Certifying the spin gap of a C₁₁H₁₁ radical with one square in the Hubbard model

The molecule is C₁₁H₁₁, with the SMILES [CH2]C(=C)C=C1C(=C)C(=C)C1=C. Its 11 carbons, numbered in that order, have one π orbital each, and the 11 bonds are 1–2–3, 4–5–6–7, 8–9, 10–11, 2–4, 5–10, 6–8 and 8–10. The Hamiltonian is H = −t Σ hᵢⱼ + U Σ nᵢ↑nᵢ↓, where hᵢⱼ = Σσ (c†ᵢσ cⱼσ + h.c.) hops along a bond. Here t = 1 and U = 2, so energies are in units of t.

For 11 π electrons in this finite lattice model, E(S) is the lowest energy with total spin S. Which spin lies lowest, and by how much?

Bounds are rounded outwards (lower ones down, upper ones up). Gaps and percentages come from the rounded numbers.

The Hückel levels are ±2.445, ±1.762, ±1, ±0.882, ±0.372 and 0, so 11 free electrons leave an open shell, with one in the orbital at 0. That level is spanned by |1⟩ − |3⟩. Atoms 1, 3, 4, 6, 9 and 10 form one sublattice, against five in the other, so Lieb's theorem gives S = 1/2, but not the size of the gap. The table has the first four of the six possible spins.

S | multiplets | free electrons | E(S) ≤ (Lanczos vector)
1/2 | 104,544 | −12.92 | −8.624
3/2 | 81,675 | −12.18 | −8.151
5/2 | 24,200 | −10.41 | −7.074
7/2 | 2,904 | −8.41 | −5.788

The trial states suggest Δ = E(3/2) − E(1/2) ≈ 0.473, but a positive lower bound on Δ needs a lower bound on E(3/2) above −8.624. We minimize ⟨H⟩ over moments for which ⟨A†B⟩ is a positive semidefinite matrix, and verify the dual solution in interval arithmetic. The sector enters as ⟨A†Z⟩ = 0 for Z = Σnᵢ − 11 and the total Sᶻ − S and S⁺, which annihilate a multiplet's top state. Moments are averaged over particle–hole conjugation and the four permutations of the atoms that preserve H. Rung 0 draws A and B from 1, cᵢσ, nᵢ, nᵢ↑nᵢ↓, cᵢ↑cᵢ↓ and the spins Sᵢ, and each later rung adds a family, all together with adjoints, spin-rotated images and i ↔ j.

rung | added | moments | seconds | E(1/2) ≥ | E(3/2) ≥ | Δ ≥ | Δ ≤
0 | – | 269 and 269 | 0.2 | −12.924 | −12.180 | −3.556 | 4.773
1 | nᵢ↓cᵢ↑ on the 11 atoms | 362 and 362 | 0.3 | −9.103 | −8.581 | 0.043 | 0.952
2 | Sᶻᵢcⱼ↑ + S⁻ᵢcⱼ↓ on the 11 bonds | 676 and 676 | 1.2 | −8.812 | −8.348 | 0.276 | 0.661
3 | Sᶻᵢcₖ↑ + S⁻ᵢcₖ↓ on the 14 pairs i, k two bonds apart | 1310 and 1310 | 5.2 | −8.720 | −8.298 | 0.326 | 0.569
4 | c†ⱼ↓cᵢ↑cᵢ↓ on the 11 bonds | 1950 and 1950 | 12 | −8.716 | −8.279 | 0.345 | 0.565
5 | nᵢcⱼ↑ on the 11 bonds | 2707 and 2707 | 28 | −8.688 | −8.227 | 0.397 | 0.537
6 | c†ᵢσ cⱼσ′ and cᵢσ cⱼσ′ on the 11 bonds | 3004 and 3004 | 42 | −8.686 | −8.223 | 0.401 | 0.535

Rung 1 is the first to prove Δ > 0, and the last bracket is 28% as wide as the expected gap. For the other spins, rung 1 without the condition on S⁺ gives E(S) ≥ −7.532 for all S ≥ 5/2. So the ground state is a doublet, and these bounds put every other spin at least 0.401 higher. The differences of each rung's two lower bounds, 0.522, 0.464, 0.422, 0.437, 0.461 and 0.463 from rung 1 on, are only estimates. At rung 4, a rotation-invariant mixture with only ⟨S²⟩ ≥ 15/4 has 940 moments and gives E(3/2) ≥ −8.717, a loss of 0.438. Keeping Sᶻ = 3/2 but dropping the condition on S⁺ gives −8.281, a loss of 0.002.

Some uncertified moments at rung 6, beside the symmetry-averaged trial states', are:

moment | S = 1/2, optimum | S = 1/2, trial | S = 3/2, optimum | S = 3/2, trial
⟨Sᶻ₁⟩ | 0.275 | 0.289 | 0.343 | 0.348
⟨Sᶻ₂⟩ | −0.057 | −0.063 | −0.067 | −0.076
⟨Sᶻ₄⟩ | 0.037 | 0.036 | 0.212 | 0.232
⟨Sᶻ₅⟩ | −0.026 | −0.030 | 0.045 | 0.040
⟨Sᶻ₆⟩ | 0.008 | 0.009 | −0.0003 | −0.009
⟨Sᶻ₇⟩ | −0.014 | −0.023 | 0.229 | 0.240
⟨Sᶻ₈⟩ | −0.005 | −0.006 | 0.002 | −0.009
⟨Sᶻ₉⟩ | 0.014 | 0.012 | 0.163 | 0.155
⟨h₁₂⟩ | 1.167 | 1.183 | 1.090 | 1.099
⟨h₂₄⟩ | 0.841 | 0.806 | 0.997 | 0.992
⟨h₄₅⟩ | 1.389 | 1.433 | 0.993 | 0.964
⟨h₅₆⟩ | 0.739 | 0.708 | 0.889 | 0.909
⟨h₆₇⟩ | 1.508 | 1.547 | 1.238 | 1.244
⟨h₆₈⟩ | 0.694 | 0.669 | 0.774 | 0.759
⟨h₈₉⟩ | 1.539 | 1.568 | 1.346 | 1.391
electrons per orbital at −0.882 | 1.896 | 1.896 | 1.837 | 1.866
electrons per orbital at −0.372 | 1.739 | 1.806 | 1.099 | 1.054
electrons per orbital at 0.000 | 1.000 | 1.000 | 1.000 | 1.000
electrons per orbital at 0.372 | 0.261 | 0.194 | 0.901 | 0.946
electrons per orbital at 0.882 | 0.104 | 0.104 | 0.163 | 0.134

For other values of U the first rungs give these lower bounds on Δ.

U | E(1/2) ≤ | E(3/2) ≤ | difference | rung 1 | rung 2 | rung 3 | rung 4
1 | −10.540 | −9.961 | 0.579 | 0.423 | 0.499 | 0.522 | 0.534
4 | −5.972 | −5.642 | 0.330 | −0.483 | −0.007 | 0.096 | 0.111
8 | −3.450 | −3.267 | 0.183 | −0.679 | −0.159 | −0.004 | 0.003
16 | −1.805 | −1.713 | 0.092 | −0.488 | −0.128 | −0.002 | 0.001